The spin of four strongly repelling electrons on a truncated tetrahedron

The 12 sites have one orbital each, and the 18 bonds are 1–2–…–12, 1–3, 1–10, 2–7, 4–12, 5–12, 6–8 and 9–11. The Hamiltonian is H = −t Σ hᵢⱼ + U Σ nᵢ↑nᵢ↓, where hᵢⱼ = Σσ (c†ᵢσ cⱼσ + h.c.) hops along a bond. Here t = 1, so energies are in units of t.

This finite Hubbard model holds four electrons, and E(S) is its lowest energy with total spin S. Which spin does the ground state have at large U, and from which U on can that be proved?

Each U that suffices for the proof is rounded up, and any U up to which a trial state wins is rounded down. Ratios come from the printed numbers.

The one-electron levels are −3, −2 (three times), 0 (twice), 1 (three times) and 2 (three times). The fully polarized state fills the lowest four, for an energy of −9.0000 at any U. Let T be the hopping, P project on states with no doubly occupied site, and Q = 1 − P. At U = ∞ only PTP is left.

S | multiplets in P | in Q | lowest of T | lowest of PTP
0 | 990 | 726 | −10.0000 | −8.8079
1 | 1485 | 660 | −10.0000 | −8.9459
2 | 495 | 0 | −9.0000 | −9.0000

The quintet wins at U = ∞, and since that state feels no repulsion, its energy E* ≈ −9.0000 is an upper bound at every U. For another spin, let γ be the height of PTP above E*, and κ the depth of T below E*, so that Q(H − E*)Q ≥ U − κ. With B = QTP, the Schur complement shows that this spin lies above E* once U > κ + ‖B(PTP − E*)⁻¹B†‖, and more crudely once U > κ + ‖B‖²/γ. For S = 1 the crude value is about 1.0000 + 12.86/0.0541. Keeping all of QHQ gives the exact U at which the spin passes E*. Each value is rounded up and verified (9.6 s in all), and covers every larger U.

S | κ | γ | ‖B‖² | U that suffices: crude | with the resolvent | with all of QHQ
0 | 1.0000 | 0.1921 | 22.88 | 121 | 21 | 15.5
1 | 1.0000 | 0.0541 | 12.86 | 239 | 53.6 | 48.2

So the ground state is a quintet for every U ≥ 48.2. The crude test asks for 5.0 times that, and the resolvent for 1.11 times. A trial state with S = 1 beats E* at U = 48.1 and below. Uncertified values of E(S) − E*, for the spins that depend on U, are:

U | S = 0 | S = 1
1 | −0.742 | −0.784
2 | −0.564 | −0.625
5 | −0.275 | −0.356
10 | −0.087 | −0.182
20 | 0.039 | −0.072
50 | 0.128 | 0.002
100 | 0.159 | 0.028

Other electron numbers N < 12 go the same way, where no spin has over 2600 multiplets. Each other spin listed has no states in Q, and so stays above E* at every U.

N | E* | other S | κ | γ
2 | −5.6519 (S = 0) | 1 | −0.6519 | 0.6519
3 | −7.3390 (S = 1/2) | 3/2 | −0.3390 | 0.3390